Temple's bound with a proved gap for a 16-site piece of the square lattice in the Hubbard model

The sites, with one orbital each, lie on a square grid:

 1   2   3   4
 5   6   7   8   9  10
            11  12  13
            14  15  16

The 22 nearest-neighbour bonds are 1–2–3–4, 5–6–7–8–9–10, 11–12–13, 14–15–16, 1–5, 2–6, 3–7, 4–8, 8–11, 9–12, 10–13, 11–14, 12–15 and 13–16. The Hamiltonian is H = −t Σ hᵢⱼ + U Σ nᵢ↑nᵢ↓, where hᵢⱼ = Σσ (c†ᵢσ cⱼσ + h.c.) hops along a bond. Here t = 1 and U = 4, so energies are in units of t.

With five electrons and total spin 3/2, this finite lattice model has 24,752 multiplets, with energies E₀ ≤ E₁ ≤ …. We bound E₀ from both sides, using only products of the Hamiltonian with vectors.

Bounds are rounded outwards: lower ones (including Temple's ρ) down, and upper ones (the mean energies) up. Differences and percentages come from the printed numbers.

Temple's inequality says that a state with mean energy m and variance σ² gives E₀ ≥ m − σ²/(ρ − m), provided that m < ρ ≤ E₁. It follows from ⟨(H − E₀)(H − ρ)⟩ ≥ 0. A Ritz value for E₁ is an upper bound, so it can't serve as ρ. But the repulsion is positive, so no level Eⱼ falls as U grows, and at U = 0 all are known. The one-electron levels are ±2.9568, ±2.5462, ±1.7778, ±1.4142, ±1.0938, ±0.5775, ±0.2897 and 0 (twice). Listing their occupations from the lowest up, the free quartets begin:

level | occupations | energy
E₀ | 2111 | −11.6518
E₁ | 21101 | −11.3314
E₂ | 1211 | −11.2412
E₃ | 21011 | −10.9678
E₄ | 12101 | −10.9208
E₅ | 211001 | −10.8151
E₆ | 12011 | −10.5572

The free E₁ gives ρ = −11.332, but at U = 4 the best trial state has m = −10.985113, which is above it. So start from E₆ ≥ −10.558 and raise U in steps, with the start and the steps planned from the numerical low spectrum up to the final U. Eⱼ ≥ x means that at most j levels lie below x, so finding i of them in a window under x leaves at most j − i below the window, there and at all larger U. Residuals verify each value to 10⁻⁴ (0.2 s in all, without the planning).

U | known | eigenvalues found below that | conclusion
1.3 | E₆ ≥ −10.558 | −10.5620 | E₅ ≥ −10.563
1.7 | E₅ ≥ −10.563 | −10.5664, −10.6075 | E₃ ≥ −10.608
4 | E₃ ≥ −10.608 | −10.6954, −10.7112 | E₁ ≥ −10.712

So ρ = −10.712 is valid at U = 4, whereas such a chain from E₄ or E₅ is estimated to end near −10.95 or −10.93. The trial states are Lanczos vectors grown from the free ground quartet, which has Σ⟨nᵢ↑nᵢ↓⟩ = 0.00120 + 0.00579 + 0.00749 + 0.00657 + 0.00126 + 0.00649 + 0.01302 + 0.05053 + 2×0.03084 + 2×0.01306 + 0.04219 + 2×0.02277 + 0.00489 = 0.27277, and so m ≈ −11.6518 + 4×0.27277. The tridiagonal matrix begins with −10.56, −2.10, −3.83, −3.52, −3.48 on its diagonal and 1.78, 2.57, 3.23, 3.65 beside it. Lehmann's bound is Temple's for the vector of the same Krylov space that makes it highest. Widths are shares of the 0.425 that m gains in all.

Lanczos steps | m ≥ E₀ | σ² | ρ − m | Temple | width | Lehmann | width
0 | −10.560 | 3.17 | −0.152 | no bound | – | no bound | –
1 | −10.920 | 0.260 | 0.208 | −12.17 | 294% | −12.09 | 275%
2 | −10.960 | 0.0649 | 0.248 | −11.23 | 64% | −11.17 | 49%
3 | −10.971 | 0.0252 | 0.259 | −11.069 | 23% | −11.036 | 15%
4 | −10.976 | 0.0130 | 0.264 | −11.026 | 12% | −11.004 | 6.6%
6 | −10.9814 | 0.00647 | 0.2694 | −11.006 | 5.8% | −10.9896 | 1.9%
8 | −10.9832 | 0.00341 | 0.2712 | −10.996 | 3.0% | −10.9864 | 0.75%
10 | −10.9842 | 0.00186 | 0.2722 | −10.9911 | 1.6% | −10.9856 | 0.33%
12 | −10.98474 | 0.000990 | 0.27274 | −10.9884 | 0.86% | −10.98528 | 0.13%
15 | −10.985038 | 0.000248 | 0.273038 | −10.98595 | 0.21% | −10.98517 | 0.031%
20 | −10.985113 | 0.0000143 | 0.273113 | −10.985166 | 0.012% | −10.985127 | 0.0033%

Taking E₀ ≈ −10.985113, after two steps the upper bound is off by 0.025 and Temple's by 0.24. The inequality allows the admixed states to sit at ρ, 0.273 above E₀, while their typical excitation energy σ²/(m − E₀) is 0.0649/0.025 ≈ 2.6. Temple's last bound is −10.985166, and Lehmann's best gives −10.985127 ≤ E₀ ≤ −10.985113. This quartet is nondegenerate, with the next at least 0.273113 higher.